25 particles with the image-screened repulsion 1/r − 1/√(r² + 1) in a periodic 2D cell

25 identical classical particles lie in a periodic cell of area 25, which is a 1 : √3 rectangle. They and their images interact by v(r) = 1/r − 1/√(r² + 1). Enclose e₀, the least value of the energy per particle e.

Bounds, including those on the frustration, are rounded outwards (lower ones down, upper ones up). Gaps come from the printed bounds.

The edges are 3.799, 6.58, and the wave exp(2πik·x) with indices (n₁ n₂) has k² = q/43.301, where q = 3n₁² + n₂². Take Ewald's split v = s + w with s = ∫ exp(−τr²) (1 − exp(−τ)) dτ/√(πτ) over τ > π, and let a hat denote the Fourier transform. Then e = b + ½ Σ s(r) + ½ Σ m ŵ(k). The first sum is over a particle's partners and images, averaged over particles, and the second over k ≠ 0, with m = |Σ exp(2πik·x)|²/625. The constant is b = [ŵ(0) − w(0)]/2 = 1.64042. Both sums are nonnegative, so e₀ ≥ 1.6404.

A Bravais lattice fits if its reciprocal basis has integer indices with determinant ±25. The best found are:
basis | q | first three r (partners) | ½ Σ s | ½ Σ m ŵ | e, at most
(3 −4) (1 7) | 43, 52 | 0.997 (2), 1.096 (2), 1.147 (2) | 0.02104 | 0.01972 | 1.68118
(1 6) (4 −1) | 39, 49 | 0.949 (2), 1.064 (2), 1.325 (2) | 0.0257 | 0.0239 | 1.6901
(2 −5) (3 5) | 37, 52 | 0.924 (2), 1.096 (2), 1.316 (2) | 0.0278 | 0.0259 | 1.6942
(3 2) (2 −7) | 31, 61 | 0.846 (2), 1.187 (2), 1.393 (2) | 0.04216 | 0.03858 | 1.7212
None of 304 numerical descents beats the first.

Following Delsarte and Yudin, move a function g(x) = Σ g_k cos(2πk·x)/25 from the first sum to the second. Both stay nonnegative if g lies below s summed over images and g_k ≥ −ŵ(k), and the bound rises by [g₀ − g(0)]/2. Linear programs find g, and Taylor bounds on boxes prove the inequality. Gaps are relative to the 0.0408 between b and the upper bound. Unused waves have g_k = 0, so their ½ Σ m ŵ is dropped, which is listed for the best trial on the same scale. The relaxed (dual) optimum can give an unused wave an impossible m ≤ −0.002, and the first with k² < 5.5 is named.
q up to | waves | lower bound | gap | dropped | violated | seconds
13 | 26 | 1.6447 | 89% | 48% | m(0 4) = −0.25 | 0.3
28 | 56 | 1.6575 | 58% | 48% | m(3 2) = −0.28 | 0.3
48 | 84 | 1.6592 | 54% | 20% | m(4 3) = −0.12 | 0.6
97 | 176 | 1.67764 | 8.7% | under 0.1% | m(0 10) = −0.030 | 0.6
144 | 256 | 1.67812 | 7.5% | under 0.1% | m(7 0) = −0.0095 | 1.3
217 | 396 | 1.67813 | 7.5% | under 0.1% | m(5 12) = −0.039 | 0.98
So 1.67813 ≤ e₀ ≤ 1.68118.

Some waves of the best certificate, with m averaged over those related by symmetry (uncertified; 0 means zero within the solvers' tolerance):
indices | number | q | k | ŵ | ŵ + g_k | m, relaxed | m, trial
(0 1) | 2 | 1 | 0.152 | 2.10 | 2.15 | 0 | 0
(1 0) | 2 | 3 | 0.263 | 1.22 | 1.25 | 0 | 0
(0 2) | 2 | 4 | 0.304 | 0.988 | 1.01 | 0 | 0
(0 6) | 2 | 36 | 0.912 | 0.0221 | 0.00554 | 0 | 0
(3 3) | 4 | 36 | 0.912 | 0.0221 | 0.00456 | 0 | 0
(2 5) | 4 | 37 | 0.924 | 0.0201 | 0.00565 | 0 | 0
(1 6) | 4 | 39 | 0.949 | 0.0166 | 0.0027 | 0 | 0
(3 4) | 4 | 43 | 0.997 | 0.0114 | 0 | 0.015 | 0.50
(2 6) | 4 | 48 | 1.053 | 0.00723 | 0 | 0.44 | 0
(4 0) | 2 | 48 | 1.053 | 0.00723 | 0 | 0.37 | 0
(0 7) | 2 | 49 | 1.064 | 0.00661 | 0 | 0.058 | 0
(4 1) | 4 | 49 | 1.064 | 0.00661 | 0 | 0.036 | 0
(1 7) | 4 | 52 | 1.096 | 0.00505 | 0 | 0.25 | 0.50
(3 5) | 4 | 52 | 1.096 | 0.00505 | 0 | 0.27 | 0
(4 2) | 4 | 52 | 1.096 | 0.00505 | 0 | 0.28 | 0
(4 3) | 4 | 57 | 1.147 | 0.00324 | 0.00041 | 0 | 0.50
(2 7) | 4 | 61 | 1.187 | 0.00228 | 6.2×10⁻⁵ | 0 | 0
(3 6) | 4 | 63 | 1.206 | 0.00192 | 0.00063 | 0 | 0
(0 8) | 2 | 64 | 1.216 | 0.00176 | 0.0026 | 0 | 0
(4 4) | 4 | 64 | 1.216 | 0.00176 | 0.0015 | 0 | 0
Over all waves, and from unrounded values, the trial's ½ Σ (ŵ + g_k) m is 21% of the gap, with 13% from (4 3), and its pairs' s − g is the rest.

The infinite triangular crystal has e = 1.67780. This cell provably frustrates it, by between 0.00033 and 0.0034 per particle.